Bounds without integrals for a well between two plateaus

(a) A particle on the line has H = −d²/dx² + V with V = −tanh³x + 36 tanh²x − (1/4) tanh x (ħ²/2m = 1). E₀ is its lowest energy. Enclose E₀ between the extremes of local energies.
(b) As in (a), with V = −2 tanh³x + 36 tanh²x − (1/4) tanh x.
(c) As in (a), with V = −4 tanh³x + 36 tanh²x − (1/4) tanh x.

Bounds are rounded outwards (lower ones down, upper ones up). Gaps and percentages come from the rounded numbers as printed.

(a) Put t = tanh x ∈ (−1, 1), so that t′ = 1 − t² and V = −t³ + 36t² − t/4, which tends to 149/4 on the left and 139/4 on the right.

The positive function φ = exp(−∫W dx) has the local energy U = Hφ/φ = V + W′ − W². Barta's inequality gives E₀ ≥ inf U. If φ has finite energy, its energy is an average of U, so E₀ ≤ sup U too.

With W = bt + a, U = −t³ + (−b² − b + 36)t² − (2ab + 1/4)t + b − a², and inf U is largest near a = −0.0367 and b = 5.45. For W = 109t/20 − 1/25,
  W′ = 109/20 − 109t²/20 and W² = 11881t²/400 − 109t/250 + 1/625
  U = −t³ + 339t²/400 + 93t/500 + 13621/2500
  U − 2719/500 = −t³ + 339t²/400 + 93t/500 + 13/1250 = (t + 1/10)²(86/85 − t) + (243/6800)(t − 4/45)² ≥ 0
so E₀ ≥ 2719/500 = 5.438.

The same form can make sup U small instead. For W = 28t/5 − 1/25,
  W′ = 28/5 − 28t²/5 and W² = 784t²/25 − 56t/125 + 1/625
  U = −t³ − 24t²/25 + 99t/500 + 3499/625
  561/100 − U = t³ + 24t²/25 − 99t/500 + 29/2500 = (t − 1/10)²(t + 11/10) + (3/50)(t + 1/10)² ≥ 0
so E₀ ≤ 561/100 = 5.61. Here W runs from −141/25 to 139/25, so φ decays at both ends.

So 5.438 ≤ E₀ ≤ 5.610, a gap of 3.1% of the zero-point energy (5.52). Numerically (uncertified) E₀ ≈ 5.5189. On the same scale the lower bound misses it by 1.5%, and the upper by 1.7%.

(b) Put t = tanh x ∈ (−1, 1), so that t′ = 1 − t² and V = −2t³ + 36t² − t/4, which tends to 153/4 on the left and 135/4 on the right.

With W = at, U = −2t³ + (−a² − a + 36)t² − t/4 + a, and inf U is largest near a = 5.33. For W = 16t/3,
  W′ = 16/3 − 16t²/3 and W² = 256t²/9
  U = −2t³ + 20t²/9 − t/4 + 16/3
  U − 191/36 = −2t³ + 20t²/9 − t/4 + 1/36 = (1 − t)[2(t − 1/18)² + 7/324] ≥ 0
so E₀ ≥ 191/36 > 5.30.

The same form can make sup U small instead. For W = 86t/15,
  W′ = 86/15 − 86t²/15 and W² = 7396t²/225
  U = −2t³ − 586t²/225 − t/4 + 86/15
  23/4 − U = 2t³ + 586t²/225 + t/4 + 1/60 = (t + 1/20)²(2t + 541/225) + (41t/9000 + 959/90000) ≥ 0
so E₀ ≤ 23/4 = 5.75. Here W runs from −86/15 to 86/15, so φ decays at both ends.

So 5.30 ≤ E₀ ≤ 5.75, a gap of 8.2% of the zero-point energy (5.52). Numerically (uncertified) E₀ ≈ 5.517. On the same scale the lower bound misses it by 3.9%, and the upper by 4.2%.

(c) Put t = tanh x ∈ (−1, 1), so that t′ = 1 − t² and V = −4t³ + 36t² − t/4, which tends to 161/4 on the left and 127/4 on the right.

With W = bt³ + at, U = −b²t⁶ − (2ab + 3b)t⁴ − 4t³ + (−a² − a + 3b + 36)t² − t/4 + a, and inf U is largest near a = 5.32 and b = −0.236. For W = 16t/3 − t³/3,
  W′ = t⁴ − 19t²/3 + 16/3 and W² = t⁶/9 − 32t⁴/9 + 256t²/9
  U = −t⁶/9 + 41t⁴/9 − 4t³ + 11t²/9 − t/4 + 16/3
  U − 21/4 = (3/16)(t − 2/3)² + t²(t − 1/2)²[(1 − t)(t/9 + 2/9) + 15/4] + t⁴/2 + t²/24 ≥ 0
so E₀ ≥ 21/4 = 5.25.

The same form can make sup U small instead. For W = t³/4 + 23t/4,
  W′ = −3t⁴/4 − 5t² + 23/4 and W² = t⁶/16 + 23t⁴/8 + 529t²/16
  U = −t⁶/16 − 29t⁴/8 − 4t³ − 33t²/16 − t/4 + 23/4
  173/30 − U = (15/16)(t + 2/15)² + (32/9)t²(t + 9/16)² + t⁶/16 + 5t⁴/72 ≥ 0
so E₀ ≤ 173/30 < 5.77. Here W runs from −6 to 6, so φ decays at both ends.

So 5.25 ≤ E₀ ≤ 5.77, a gap of 9.4% of the zero-point energy (5.51). Numerically (uncertified) E₀ ≈ 5.509. On the same scale the lower bound misses it by 4.7%, and the upper by 4.7%.